Slowest relaxation of a stirred mixture of 4 species

N particles react by
2A ⇌ A + D, k = 1 forward, 1 back
A + B ⇌ 2C, k = 3 forward, 1 back
A + C ⇌ C + D, k = 1 forward, 1 back
2B ⇌ B + C, k = 2 forward, 2 back
B + D ⇌ 2D, k = 1 forward, 3 back
2C ⇌ 2D, k = 1 forward, 9 back
at rates k·nn′/N, or k·n(n − 1)/N for like reactants. Bound the master equation's least nonzero decay rate Δ, over all compositions, as N → ∞.

All bounds are rounded outwards (lower ones down, upper ones up). The percentage width comes from the printed bounds.

Write dp/dt = −Hp/N. Detailed balance holds at A:B:C:D = 1:3:3:1, so H is similar to a sum of positive terms hᵢⱼ, one for each pair of particles. Two particles: H = [[2,−1], [−2,1]] on AA,AD; H = [[3,0,−2,0], [0,1,0,−6], [−3,0,4,−18], [0,−1,−2,24]] on AB,BD,CC,DD; H = [[1,−1], [−1,1]] on AC,CD; H = [[4,−2], [−4,2]] on BB,BC. So a pair term has norm at most 25.905.

Upper bounds. The fractions obey a′ = −a² − 3ab − ac + ad + c² + cd, b′ = −3ab − 2b² + 2bc − bd + c² + 3d², c′ = 6ab + 2b² − 2bc − 4c² + 18d², d′ = a² + ac − ad + bd + 2c² − cd − 21d². Near an equilibrium, linear observables are eigenfunctions up to an error of order 1/√N, so each nonzero eigenvalue x of the linearized dynamics is at least Δ. Its matrix is minus the Jacobian. For example, by composition A:B:C:D,
1:3:3:1 has [[13,3,−6,−4], [9,10,−12,−3], [−18,−12,30,−36], [−4,−1,−12,43]]/8, x(64x³ − 768x² + 2369x − 1434) = 0, so Δ ≤ 0.7981.

Lower bounds. H² sums products of pair terms that coincide (≥ 0), share one particle (T) or are disjoint (R ≥ 0). If T + tR ≥ κH for n particles and some fixed t, averaging over the n-subsets of N particles gives T + tR(n − 3)/(N − 3) ≥ κH(N − 2)/(n − 2). For large N the left side is at most H², so Δ ≥ κ/(n − 2).

Lower bounds on Δ as n grows. Knabe's version uses only the n-particle gap ε and the pair term's norm, and the other columns are κ/(n − 2):
n | largest matrix | gap ε of H ≥ | Knabe (ε − 25.905)/(n − 2) | t = 0 | t = 1 | t = 100 | seconds
3 | 20 | 0.1586 | none | fails (≈ −6.8) | fails (≈ −6.8) | fails (≈ −6.8) | 0.02
4 | 35 | 1.084 | none | fails (≈ −4.1) | fails (≈ −3.6) | fails (≈ −0.93) | 0.02
5 | 56 | 1.934 | none | fails (≈ −2.9) | fails (≈ −2.1) | 0.598 | 0.03
7 | 120 | 3.569 | none | fails (≈ −1.7) | fails (≈ −0.94) | 0.743 | 0.06
10 | 286 | 6.011 | none | fails (≈ −0.95) | fails (≈ −0.23) | 0.772 | 0.3

So 0.772 ≤ Δ ≤ 0.7981, a width of 3.3% of the upper bound. A worst state (uncertified) at n = 10, t = 100 has mean composition 17:38:34:11%, against 12.5:37.5:37.5:12.5% for the best equilibrium above.